Twelve spin-polarized electrons on Haldane's sphere at 2l = 16 with Coulomb repulsion

N = 12 spin-polarized electrons share the 17 orbitals of one Landau level on a sphere, a finite shell with l = 8. That is one flux quantum below the value 2l = (5/3) N − 3 of the Read–Rezayi ν = 3/5 state. With n_m the number of pairs of angular momentum 2l − m (m odd), and Haldane's pseudopotentials V_m as coefficients,
H = 0.4759 n₁ + 0.3071 n₃ + 0.2503 n₅ + 0.221 n₇ + 0.2036 n₉ + 0.1927 n₁₁ + 0.1862 n₁₃ + 0.1828 n₁₅.
These are the rounded values for 1/r (in units of e²/εℓ) in the n = 0 Landau level, with r the chord in magnetic lengths ℓ and radius √8. There is no neutralizing background. Bound the ground-state energy E.

Bounds are rounded outwards (lower ones down, upper ones up), and the certificate's constant down. Gaps come from the printed numbers.

The 8 numbers n_m ≥ 0 sum to 66. Spread evenly over the pair states they give 19.424, the mean energy of all 6,188 states. The occupations 01111110001111110 of the L_z orbitals give E ≤ 19.047. An unrestricted determinant (0.1 s) gives E ≤ 18.981. The best vector in 252 occupation states (40 ms) gives E ≤ 18.899. Gaps to the best upper bound are given as shares of the 0.525 gained below that mean.

Minimizing ⟨H⟩ over mean n_m, under conditions that every state obeys, bounds E from below. The rank-k density multipole has the square G_k = 12 + 2 Σ R_k(m) n_m ≥ 0, where the 6j symbol in R_k(m) = 17(−1)^m{8 8 16−m; 8 8 k} makes it a polynomial in x = (16 − m)(17 − m)/144 − 1: R₁ = x, R₂ = (144 x² + x − 48)/95. The five holes form h_m = n_m − (7/17) w_m ≥ 0 pairs in a channel of w_m states, so n₁ ≥ 217/17, n₃ ≥ 189/17, n₅ ≥ 161/17 and so on.
With G₁ alone, the minimum 16.469 has n₅ = 450/7 and n₇ = 12/7, where R₁ ≈ −0.083, −0.375 and G₁ = 0. Dually, with rounded multipliers, every V_m ≥ 0.2586 + 0.1005 R₁, and Σ R_k n_m ≥ −6, so E ≥ 66·0.2586 − 6·0.1005 ≥ 16.464.
With G₁ and G₂ alone, the minimum 17.696 has n₃ ≈ 39.38, n₅ ≈ 10.93 and n₁₅ ≈ 15.70, where R₂ ≈ −0.397, −0.496, 0.958 and G₁ = G₂ = 0. Dually, again with rounded multipliers, every V_m ≥ 0.2860 + 0.1503 R₁ + 0.0469 R₂, so E ≥ 66·0.2860 − 6·0.1972 ≥ 17.692.
With G₁, …, G₃ alone, the minimum 18.481 has n₁ ≈ 7.42, n₃ ≈ 30.07, n₉ ≈ 20.44 and n₁₁ ≈ 8.07, where R₃ ≈ −0.246, −0.373, 0.360, −0.039 and G₁ = G₂ = G₃ = 0.
With G₁, …, G₄ alone, the minimum 18.561 has n₁ ≈ 8.54, n₃ ≈ 26.70, n₇ ≈ 7.13, n₉ ≈ 19.28 and n₁₅ ≈ 4.34, where R₄ ≈ −0.456, 0.095, −0.039, −0.420, 0.861 and G₁ = G₂ = G₃ = G₄ = 0.
Each row gives the bound, and the multipole that its minimum violates most, both from unrounded n_m.
conditions | E ≥ | gap | worst multipole | time
G_k, k ≤ 1 | 16.469 | 463% | G₂ = −53 | <1 ms
G_k, k ≤ 2 | 17.696 | 229% | G₃ = −44 | <1 ms
G_k, k ≤ 3 | 18.481 | 80% | G₇ = −12 | <1 ms
G_k, k ≤ 4 | 18.561 | 64% | G₇ = −16 | <1 ms
G_k, k ≤ 5 | 18.561 | 64% | G₇ = −16 | <1 ms
G_k, k ≤ 6 | 18.561 | 64% | G₇ = −16 | 1 ms
G_k, k ≤ 8 | 18.584 | 60% | G₉ = −9.6 | 2 ms
G_k, k ≤ 10 | 18.641 | 49% | G₁₅ = −0.92 | 2 ms
G_k, k ≤ 12 | 18.641 | 49% | G₁₅ = −0.92 | 2 ms
G_k, k ≤ 16 | 18.642 | 49% | all ≥ 0 | 3 ms
all G_k, holes | 18.854 | 8.6% | all ≥ 0 | 4 ms
Onsager's choice, subtracting the potential's own multipole expansion, gives 17.645 (gap 239%).

A rounded certificate for the full linear program subtracts
0.07205 G₁ + 0.02051 G₂ + 0.00018 G₆ + 0.00494 G₁₁ + 0.08665 h₁ + 0.00275 h₉ + 0.00386 h₁₁
from H, leaving the constant −0.03163 and pair energies ≥ 0.28613. So E ≥ 66·0.28613 − 0.03163 ≥ 18.852. The best trial state's excess of 0.047 over that sits, by unrounded values, in G₂ (45%), G₁₁ (26%), G₁ (13%), h₁₁ (6%) and h₉ (6%), with the other 4% in smaller terms. The unrounded certificate, which isn't printed, proves the stronger 18.854.

For cubic O, O†O + OO† has no three-body part, so it constrains the n_m too. Its positivity for O = a†a†a† (T1: 19 blocks up to 3×3, 40 ms) leaves the bound as it is. Adding O = a†a†a (T2: 23 blocks up to 8×8, 70 ms) gives 18.879 (gap 3.8%). In all, 18.879 ≤ E ≤ 18.899, with the lower bound from the run with T2, whose own certificate isn't printed.

The mean n_m at each optimum, and the structure factor from all the unrounded n_m (uncertified):
m | x | spread evenly | linear program | + T1, T2 | best trial
1 | 0.67 | 15.04 | 12.76 | 12.76 | 12.77
3 | 0.26 | 13.10 | 11.13 | 12.34 | 13.06
5 | −0.08 | 11.16 | 17.23 | 14.61 | 13.23
7 | −0.38 | 9.22 | 8.21 | 9.20 | 9.53
9 | −0.61 | 7.28 | 6.18 | 6.69 | 7.12
11 | −0.79 | 5.34 | 4.53 | 5.08 | 5.25
13 | −0.92 | 3.40 | 4.38 | 3.53 | 3.50
15 | −0.99 | 1.46 | 1.58 | 1.77 | 1.54
G_k/12 for k = 1, …, 12, linear program: 0, 0, 0.40, 1.02, 0.21, 0, 0.54, 0.73, 0.62, 0.04, 0, 0.14.
+ T1, T2: 0.00, 0.06, 0.42, 0.79, 0.31, 0.25, 0.44, 0.57, 0.41, 0.22, 0.12, 0.17.
Best trial: 0.01, 0.08, 0.44, 0.64, 0.41, 0.34, 0.42, 0.44, 0.36, 0.25, 0.20, 0.22.

Adding ⟨H⟩ ≤ 18.899 and extremizing each quantity proves that every ground state has 12.76 ≤ ⟨n₁⟩ ≤ 12.98, 11.91 ≤ ⟨n₃⟩ ≤ 13.78, 4.12 ≤ ⟨G₄⟩ ≤ 11.97 and G₁ ≤ 0.275. As L(L + 1) = 72 G₁, its angular momentum is L ≤ 3, out of a possible 30.